Spin-polarized electrons in the n = 0 Landau level at ν = 3/5 with finite-thickness Coulomb repulsion: bounds in the thermodynamic limit

Spin-polarized electrons are restricted to the n = 0 Landau level of the infinite plane, at filling ν = 3/5. In units of the magnetic length ℓ and e²/ℓ, the potential's Fourier transform is 2πf(q)/q with f = (8 + (9/2) q + (3/4) q²)/[8(1 + (1/2) q)³], the level's form factor is F(q) exp(−q²/4) with F = 1, and a uniform background cancels the q = 0 term. Bound e, the least energy per particle of a translation-invariant state.

Bounds are rounded outwards (lower ones down, upper ones up). Gaps come from the printed numbers.

A full level has the exchange energy −X, with X = ½∫ f F² exp(−q²/2) dq ≈ 0.38237 (rounded up), and uniform Hartree–Fock has e₀ = −νX ≈ −0.2294. Fourier components b_G of the local filling add Σ b_G² U(G)/(2ν), where U is the direct minus the exchange potential. These periodic states (the crystals are triangular), averaged over translations, bound e from above. Each shows its first shells with |b_G| > 0.002, with U at the unrounded G, and r collects the other shells and the rounding.
Stripes of wave number 1.45, G ≈ 1.45, 2.90, 4.35: e₀ + (5/6)·[2·0.303²·(−0.474) + 2·0.094²·(−0.336) + 2·0.062²·(−0.227) + r] ≤ −0.310, with r ≈ −0.003.
Hole crystal, G ≈ 1.70, 2.95, 3.41: e₀ + (5/6)·[6·0.193²·(−0.470) + 6·0.048²·(−0.330) + 6·0.018²·(−0.288) + r] ≤ −0.3214, with r ≈ −0.00024.
Two-hole bubbles, G ≈ 1.20, 2.09, 2.41: e₀ + (5/6)·[6·0.177²·(−0.440) + 6·0.012²·(−0.432) + 6·0.042²·(−0.392) + r] ≤ −0.312, with r ≈ −0.012.
Three-hole bubbles, G ≈ 0.98, 1.70, 1.97: e₀ + (5/6)·[6·0.174²·(−0.349) + 6·0.019²·(−0.470) + 6·0.047²·(−0.446) + r] ≤ −0.298, with r ≈ −0.013.

The pair projector on relative angular momentum m has the Fourier transform 4π L_m(q²) exp(−q²/2), with Laguerre's L_m. A positive-definite interaction costs at least its Hartree energy less its self-energy, which for that projector is ν − (−1)^m per particle. Pairs with even m don't occur, so their energies can be changed freely, and the others can be lowered. So add any pair energies w_m with w_m ≤ 0 for odd m and P(q) = f F² + 2q Σ w_m L_m(q²) ≥ 0 for q ≥ 0. As hole pairs can't be negative, the number of pairs per particle at each odd m is also at least 2(2ν − 1)/ν = 2/3. Then e ≥ −X − (2/5) Σ_even w_m + (14/15) Σ_odd w_m.
With w₀, …, w₂ = −0.147, −0.024, 0, Σ w_m L_m(x) = −0.171 + 0.024 x, at x = q². An exact root count shows P ≥ 0, with a local minimum of 0.0019 at q ≈ 1.82. So e ≥ −0.38237 + (−2/5)·(−0.147) + (14/15)·(−0.024) ≥ −0.3460.
With w₀, …, w₄ = −0.172, −0.034, −0.005, 0, 0.001, Σ w_m L_m(x) = −0.21 + 0.04 x + 0.001 x²/2! − 0.004 x³/3! + 0.001 x⁴/4!, at x = q². An exact root count shows P ≥ 0, with a local minimum of 0.00015 at q ≈ 1.71. So e ≥ −0.38237 + (−2/5)·(−0.176) + (14/15)·(−0.034) ≥ −0.3438.

The table gives the best such bound, with w_m to six places, as more m are used, so its rows are separate certificates that can beat the more coarsely rounded working above. It also describes the dual optimum (uncertified): the rings where P = 0, which carry all its structure factor, and its pairs per particle in each channel, which would be 6/5 without correlations.
m ≤ | e ≥ | gap | first rings, q | pairs, m = 1, 3, … | time
0 | −0.3824 | 66% | – | – | 0.1 s
2 | −0.3458 | 27% | 1.82 | 0.67 | 0.1 s
4 | −0.3433 | 24% | 1.71, 3.01 | 0.67, 1.26 | 0.2 s
6 | −0.3433 | 24% | 1.72, 3.01 | 0.67, 1.26, 2.48 | 0.1 s
8 | −0.3433 | 24% | 1.71, 3.01 | 0.67, 1.26, 2.46, 0.67 | 0.2 s
12 | −0.3430 | 23% | 1.68, 2.51, 3.18 | 0.67, 1.35, 2.10, 0.73 | 0.3 s
20 | −0.3430 | 23% | 1.68, 2.50, 3.17 | 0.67, 1.35, 2.10, 0.72 | 0.4 s
32 | −0.3429 | 23% | 1.67, 2.34, 2.76 | 0.67, 1.36, 2.08, 0.74 | 0.8 s
So −0.3429 ≤ e ≤ −0.3214, with the lower bound from the row m ≤ 32, whose own certificate isn't printed. Gaps are shares of e₀ − (−0.3214) = 0.092, and include the trial state's error.

Other fillings, with m ≤ 20:
ν | e ≥ | e ≤ | best state tried
1/6 | −0.2460 | −0.2360 | electron crystal
1/4 | −0.2823 | −0.2643 | electron crystal
1/3 | −0.3079 | −0.2813 | electron crystal
2/5 | −0.3232 | −0.2909 | electron crystal
1/2 | −0.3409 | −0.3024 | electron crystal